Completing the square for a sextic potential in three dimensions

(a) A particle in three dimensions has H = −∇² + V with V = 9r⁶ + 9r⁴ + r² (ħ²/2m = 1). E₀ is its lowest energy. Bound E₀ from below by factorizing H, and from above by a trial state.
(b) As in (a), with V = 9r⁶ + 9r⁴ + 4r².

Bounds are rounded outwards (lower ones down, upper ones up). Gaps, and the percentages by which bounds miss, come from the rounded numbers as printed.

(a) The ground state has no node, so work among radial states. Here ∇²ψ = ψ″ + 2ψ′/r, with weight r².

For real W(r), integrating ‖ψ′ + Wψ‖² by parts gives H = A†A + U, with A = d/dr + W and U = V + div W − W², where div W = W′ + 2W/r (it is enough to treat ψ that vanish near r = 0). As A†A ≥ 0, E₀ ≥ inf U, and a number lies under U if the difference can be written with no negative term.

With W = ar, U = 9r⁶ + 9r⁴ + (1 − a²)r² + 3a, and inf U is largest near a = 3.62. For W = 4r,
  div W = 12 and W² = 16r²
  U = 9r⁶ + 9r⁴ − 15r² + 12
  U − 47/6 = 9r⁶ + 9r⁴ − 15r² + 25/6 = 9r²(r² − 1/2)² + 18(r² − 23/48)² + 13/384 ≥ 0
so E₀ ≥ 47/6 > 7.833.

With W = br³ + ar, U = (9 − b²)r⁶ + (9 − 2ab)r⁴ + (−a² + 5b + 1)r² + 3a, and inf U is largest near a = 3.22 and b = 2.16. For W = 32r³/15 + 97r/30,
  div W = 32r²/3 + 97/10 and W² = 1024r⁶/225 + 3104r⁴/225 + 9409r²/900
  U = 1001r⁶/225 − 1079r⁴/225 + 1091r²/900 + 97/10
  U − 241/25 = (1001/225)r²(r² − 11/20)² + (221/2250)(r² − 3/4)² + 413r²/30000 + 19/4000 ≥ 0
so E₀ ≥ 241/25 = 9.64.

Upper bound. The mean energy of any trial state is at least E₀. The state ψ = e^(−ar²/2) has ⟨rⁿ⁺²⟩/⟨rⁿ⟩ = (n + 3)/(2a), and kinetic energy 3a/2. So ⟨H⟩ = 3a/2 + 945/(8a³) + 135/(4a²) + 3/(2a), which has a minimum near a = 4.65, and a = 5 gives E₀ ≤ 15/2 + 189/200 + 27/20 + 3/10 = 2019/200 = 10.095.

A more flexible state does better. Take ψ = (1 + 9r²/4)φ with φ = e^(−27r²/8), so that ψ′/φ = −243r³/16 − 9r/4. Averaging over the normalized φ², ⟨rⁿ⁺²⟩/⟨rⁿ⟩ = 2(n + 3)/27, so ⟨r²⟩ = 2/9, ⟨r⁴⟩ = 20/243, ⟨r⁶⟩ = 280/6561, ⟨r⁸⟩ = 560/19683 and ⟨r¹⁰⟩ = 12320/531441. Then
  norm = ⟨81r⁴/16 + 9r²/2 + 1⟩ = 5/12 + 1 + 1 = 29/12
  kinetic = ⟨59049r⁶/256 + 2187r⁴/32 + 81r²/16⟩ = 315/32 + 45/8 + 9/8 = 531/32
  potential = ⟨729r¹⁰/16 + 1377r⁸/16 + 873r⁶/16 + 27r⁴/2 + r²⟩ = 770/729 + 595/243 + 3395/1458 + 10/9 + 2/9 = 43/6
and E₀ ≤ (531/32 + 43/6)/(29/12) = 2281/232 < 9.832.

So 9.640 ≤ E₀ ≤ 9.832, a gap of 2.0% of the zero-point energy. Numerically (uncertified) E₀ ≈ 9.8023. On the same scale the lower bounds 7.833 and 9.640 miss it by 20% and 1.7%, and the upper bounds 10.095 and 9.832 by 3.0% and 0.30%. In the numerical state, and for the last W, ⟨A†A⟩ makes up 2% of E₀ − 241/25 and ⟨U − 241/25⟩ the other 98%.

(b) With W = ar, U = 9r⁶ + 9r⁴ + (4 − a²)r² + 3a, and inf U is largest near a = 3.87. For W = 4r,
  div W = 12 and W² = 16r²
  U = 9r⁶ + 9r⁴ − 12r² + 12
  U − 55/6 = 9r⁶ + 9r⁴ − 12r² + 17/6 = 9r²(r² − 1/3)² + 15(r² − 13/30)² + 1/60 ≥ 0
so E₀ ≥ 55/6 > 9.166.

With W = br³ + ar, U = (9 − b²)r⁶ + (9 − 2ab)r⁴ + (−a² + 5b + 4)r² + 3a, and inf U is largest near a = 3.56 and b = 2.02. For W = 2r³ + 71r/20,
  div W = 10r² + 213/20 and W² = 4r⁶ + 71r⁴/5 + 5041r²/400
  U = 5r⁶ − 26r⁴/5 + 559r²/400 + 213/20
  U − 213/20 = 5r⁶ − 26r⁴/5 + 559r²/400 = 5r²(r² − 13/25)² + 91r²/2000 ≥ 0
so E₀ ≥ 213/20 = 10.65.

Upper bound. The state ψ = e^(−ar²/2) has ⟨rⁿ⁺²⟩/⟨rⁿ⟩ = (n + 3)/(2a), and kinetic energy 3a/2. So ⟨H⟩ = 3a/2 + 945/(8a³) + 135/(4a²) + 6/a, which has a minimum near a = 4.84, and a = 5 gives E₀ ≤ 15/2 + 189/200 + 27/20 + 6/5 = 2199/200 = 10.995.

A more flexible state does better. Take ψ = (1 + 7r²/3)φ with φ = e^(−7r²/2), so that ψ′/φ = −49r³/3 − 7r/3. Averaging over the normalized φ², ⟨rⁿ⁺²⟩/⟨rⁿ⟩ = (n + 3)/14, so ⟨r²⟩ = 3/14, ⟨r⁴⟩ = 15/196, ⟨r⁶⟩ = 15/392, ⟨r⁸⟩ = 135/5488 and ⟨r¹⁰⟩ = 1485/76832. Then
  norm = ⟨49r⁴/9 + 14r²/3 + 1⟩ = 5/12 + 1 + 1 = 29/12
  kinetic = ⟨2401r⁶/9 + 686r⁴/9 + 49r²/9⟩ = 245/24 + 35/6 + 7/6 = 413/24
  potential = ⟨49r¹⁰ + 91r⁸ + 655r⁶/9 + 83r⁴/3 + 4r²⟩ = 1485/1568 + 1755/784 + 3275/1176 + 415/196 + 6/7 = 6011/672
and E₀ ≤ (413/24 + 6011/672)/(29/12) = 17575/1624 < 10.823.

So 10.650 ≤ E₀ ≤ 10.823, a gap of 1.6% of the zero-point energy. Numerically (uncertified) E₀ ≈ 10.7967. On the same scale the lower bounds 9.166 and 10.650 miss it by 15% and 1.4%, and the upper bounds 10.995 and 10.823 by 1.8% and 0.24%. In the numerical state, and for the last W, ⟨A†A⟩ makes up 3% of E₀ − 213/20 and ⟨U − 213/20⟩ the other 97%.